Quantum Max Cut on a graph with 12 vertices and 17 edges

On 12 qubits, hᵢⱼ = (1 − SWAPᵢⱼ)/2 projects on a singlet. Bound the top eigenvalue λ of Σ hᵢⱼ over the 17 edges 1–2, 1–3, 2–3, 2–6, 3–4, 3–8, 4–5, 4–6, 5–6, 6–7, 7–8, 7–11, 8–9, 9–10, 9–12, 10–11, 11–12.

Bounds are rounded outwards (lower ones down, upper ones up). Percentages come from the printed bounds, and the share of λ that the matching achieves is rounded down.

Any state's score bounds λ from below. A maximum cut, {1,2,4,5,7,8,10,12} | {3,6,9,11}, misses 1–2, 4–5, 7–8, and scores 14/2 as a product state. Singlets on the matching 1–2, 3–8, 4–5, 6–7, 9–12, 10–11 leave 1/4 on the other edges, and score 6 + 11/4 = 8.75.

From above, a star of d edges has Σh ≤ (d+1)/2, so the positive parts of 2⟨h⟩ − 1 form a fractional matching. Its dual, yᵢ + yⱼ ≥ 1 with y = 1 on {9,11} and 1/2 on {1…8} (0 elsewhere), gives λ ≤ (17 + 6)/2 = 11.5.

Squares of Hermitian operators are nonnegative, and expand by h² = h and {hᵢⱼ, hᵢₖ} = (hᵢⱼ + hᵢₖ − hⱼₖ)/2. Images are under the 4 symmetries generated by (10 12) and (1 5)(2 4)(3 6)(7 8)(9 11).
  (7 − 4h₁,₂ − 2h₂,₃ − 5h₂,₆)² = 49 − 26h₁,₂ − 15h₂,₃ − 30h₂,₆ − 4h₁,₃ − 10h₁,₆ − 5h₃,₆, weight 3, 2 images
  (7 − 2h₁,₃ − h₂,₃ − 4(h₃,₄ + h₃,₈))² = 49 − 15h₁,₃ − 8(h₂,₃ + h₄,₈) − 26(h₃,₄ + h₃,₈) − h₁,₂ − 4(h₁,₄ + h₁,₈) − 2(h₂,₄ + h₂,₈), weight 5, 2 images
  (8 − 4h₃,₈ − 5h₇,₈ − 3h₈,₉)² = 64 − 32h₃,₈ − 37.5h₇,₈ − 25.5h₈,₉ − 10h₃,₇ − 6h₃,₉ − 7.5h₇,₉, weight 3, 2 images
  (9 − 3h₇,₁₁ − 5(h₁₀,₁₁ + h₁₁,₁₂))² = 81 − 30h₇,₁₁ − 45(h₁₀,₁₁ + h₁₁,₁₂) − 7.5(h₇,₁₀ + h₇,₁₂) − 12.5h₁₀,₁₂, weight 5, 2 images
  (3 − 2(h₁,₂ + h₁,₃ + h₂,₃))² = 9 − 6(h₁,₂ + h₁,₃ + h₂,₃), weight 23, 2 images
The weighted sum is ≥ 0, with constant 2×3×49 + 2×5×49 + 2×3×64 + 2×5×81 + 2×23×9 = 2392. Dropping non-edges, each coefficient of −h should reach 225:
  1–2, 4–5: 3×26 + 5×1 + 23×6 = 221, short by 4 each
  1–3, 5–6: 3×4 + 5×15 + 23×6 = 225
  2–3, 4–6: 3×15 + 5×8 + 23×6 = 223, short by 2 each
  2–6, 3–4: 3×30 + 5×26 = 220, short by 5 each
  3–8, 6–7: 5×26 + 3×32 = 226
  7–8: 2×3×37.5 = 225
  7–11, 8–9: 3×25.5 + 5×30 = 226.5
  9–10, 9–12, 10–11, 11–12: 5×45 = 225
Since h ≤ 1, λ ≤ (2392 + 22)/225 < 10.7289.

Diagonalization certifies 9.94177 ≤ λ ≤ 9.94178. Measured from the lower end, the stars are 16% off and these squares 7.9%. At level k of a hierarchy, a semidefinite program finds the best sum of squares of degree-k polynomials in Paulis or swaps:
  Pauli level 1 (31 moments): λ ≤ 13.7208, 38% off
  swap level 1 (591 moments, 0.1 s): λ ≤ 10.1080, 1.7% off
  Pauli level 2 (591 moments, 0.4 s): λ ≤ 9.9795, 0.38% off
  swap level 1 plus products of two edges (1828 moments, 3 s): λ ≤ 9.94185, <0.001% off

Uncertified ⟨h⟩ at swap level 1 (in brackets, the top eigenstate), for one edge of each symmetry class: 0.75 (0.78) on 1–2, 0.48 (0.50) on 1–3, 0.24 (0.17) on 2–3, 0.68 (0.68) on 2–6, 0.68 (0.66) on 3–8, 0.66 (0.69) on 7–8, 0.49 (0.37) on 7–11, 0.70 (0.73) on 9–10. The relaxation puts 17.512 on the 55 pairs within {1…11}, where a total spin ≥ 1/2 allows (11 − 1)(11 + 3)/8 = 17.5. That constraint with its symmetry images gains almost nothing.

Total spin 6 scores 0. For each lower total spin S, the top eigenvalue, and its bound from swap level 1 with ⟨hS²⟩ = S(S+1)⟨h⟩ imposed:
  S = 5, irrep [11,1], dimension 12 − 1 = 11: 2.888; bound 2.922
  S = 4, irrep [10,2], dimension 66 − 12 = 54: 5.371; bound 5.621
  S = 3, irrep [9,3], dimension 220 − 66 = 154: 7.517; bound 7.787
  S = 2, irrep [8,4], dimension 495 − 220 = 275: 8.974; bound 9.211
  S = 1, irrep [7,5], dimension 792 − 495 = 297: 9.501; bound 9.943
  S = 0, irrep [6,6], dimension 924 − 792 = 132: 9.942; bound 10.094
Only S = 0 and 1 have bounds reaching λ.

By the printed squares alone, the matching achieves 8.75/10.7289 ≥ 81.5% of λ.